A spin-4 Bose gas with collision energies 1, 0, 2, 1, 9: bounds for all particle numbers

N bosons of spin f = 4 share one spatial mode, so each has 9 states. With n_F the number of pairs of total spin F = 0, 2, 4, 6, 8,
H = n₀ + 2 n₄ + n₆ + 9 n₈.
Bound the ground-state energy E_N for every N, and the energy per pair e = lim 2E_N/N².

Bounds are rounded outwards (lower ones down, upper ones up). Gaps and percentages come from the printed numbers.

The energy per pair is linear in the fractions x_F of pairs with each F, and any condensate bounds it from above. In one Zeeman state the x_F are squared Clebsch–Gordan coefficients, and the energies are about 9 for |4⟩, 5.267 for |3⟩, 4.761 for |2⟩, 4.096 for |1⟩ and 4.063 for |0⟩. The lowest has x = (1/9, 100/693, 162/1001, 20/99, 490/1287). Among all superpositions of two Zeeman states, the following have the two lowest interior minima. The state √p |3⟩ + √(1 − p) |−2⟩ has (79/15) p² + (3404/715) (1 − p)² + (4309/2145) p(1 − p), which is at most 3.0012 at p = 0.468. The state √p |3⟩ + √(1 − p) |−1⟩ has at most (79/15) p² + 4.09624 (1 − p)² + (44/13) p(1 − p), which is at most 3.1296 at p = 0.402. Varying all 9 amplitudes gives e ≤ 2.9161, with x ≈ (0.0017, 0.1992, 0.1044, 0.4433, 0.2514).

For k = 1, …, 8, the rank-k multipole's square, N + 2 Σ R_k(F) n_F with the 6j symbol R_k(F) = 9{4 4 F; 4 4 k}, isn't negative. So G_k = Σ R_k(F) x_F ≥ −1/(N − 1), which tends to 0. Minimizing over the x_F under such conditions bounds e from below. Start from e ≥ 0 at x₂ = 1, and each time impose the violated one that gains most. Bounds come from the unrounded minima.
1. G₁ = (−20 x₀ − 17 x₂ − 10 x₄ + x₆ + 16 x₈)/20 is −0.85 there. Imposing G₁ ≥ 0 gives e ≥ 0.9444, at x₂ = 1/18 and x₆ = 17/18. In its place, G₃ (which was −0.22) would give 0.6278, G₆ (which was −0.51) would give 0.3393 and G₄ (which was −0.15) would give 0.1299.
2. G₂ = (1540 x₀ + 883 x₂ − 230 x₄ − 791 x₆ + 784 x₈)/1540 is −0.453 there. Imposing G₂ ≥ 0 gives e ≥ 2.6287, at x₂ ≈ 0.251, x₆ ≈ 0.514 and x₈ ≈ 0.235. In its place, G₃ (which was −0.16) would give 1.8111.
3. G₃ = (−770 x₀ − 167 x₂ + 365 x₄ − 119 x₆ + 196 x₈)/770 is −0.0741 there. Imposing G₃ ≥ 0 gives e ≥ 2.9083, at x₂ ≈ 0.202, x₄ ≈ 0.103, x₆ ≈ 0.444 and x₈ ≈ 0.251. In its place, G₆ (which was −0.020) would give 2.6316.
All 8 now hold. As Σ x_F = 1,
x₀ + 2 x₄ + x₆ + 9 x₈ = 3743/1287 + (3213/715) G₁ + (353/117) G₂ + (736/195) G₃ + (478/143) x₀,
so for every N, (3743/1287) N(N − 1) − (14524/1287) N ≤ 2E_N ≤ 2.9161 N(N − 1).

Unrounded, the best condensate has G₁ ≈ 0, G₂ ≈ 0.00064, G₃ ≈ 0, G₄ ≈ 0.13, G₅ ≈ 0.25, G₆ ≈ 0.032, G₇ ≈ 0.11, G₈ ≈ 0.12. With its energy rounded up to 2.9161, the excess of 0.0078 over 2.9083 comes from the certificate's terms (multiplier times value in the unrounded state), led by (478/143)·0.00175 for x₀ (75%) and (353/117)·0.000637 for G₂ (25%).

Any q of the bosons have at least the q-particle ground energy, so that energy per pair also bounds e. It can be taken for the plain H, or after subtracting the best multiples of the G_k.
q | levels | e ≥, plain | e ≥, with G_k | gap | time
2 | 5 | 0.0000 | 2.9083 | 0.65% | 1 ms
3 | 13 | 0.8210 | 2.9083 | 0.65% | 80 ms
4 | 33 | 0.9282 | 2.9083 | 0.65% | 0.1 s
6 | 151 | 1.6249 | 2.9083 | 0.65% | 0.2 s
8 | 526 | 2.0005 | 2.9083 | 0.65% | 0.8 s
Gaps are shares of 37/9 − 2.9161, the gain over the mean pair energy. So 2.9083 ≤ e ≤ 2.9161. With the energy capped at that upper bound, the linear program proves that the optimal condensate has x₀ ≤ 0.003 and a spin per boson, √(20 G₁), of at most 0.19.

At finite N, the bounds on E_N are:
N | ≥ (same certificate) | ≥ (linear program at this N) | ≤ (diagonalization) | ≤ (condensate)
6 | 9.7 | 11.4 | 24.4 | 43.8
8 | 36.2 | 36.3 | 56.1 | 81.7
9 | 53.9 | 53.9 | 73.0 | 105.0
12 | 124.2 | 124.2 | 150.9 | 192.5
16 | 258.7 | 258.7 | 294.3 | 350.0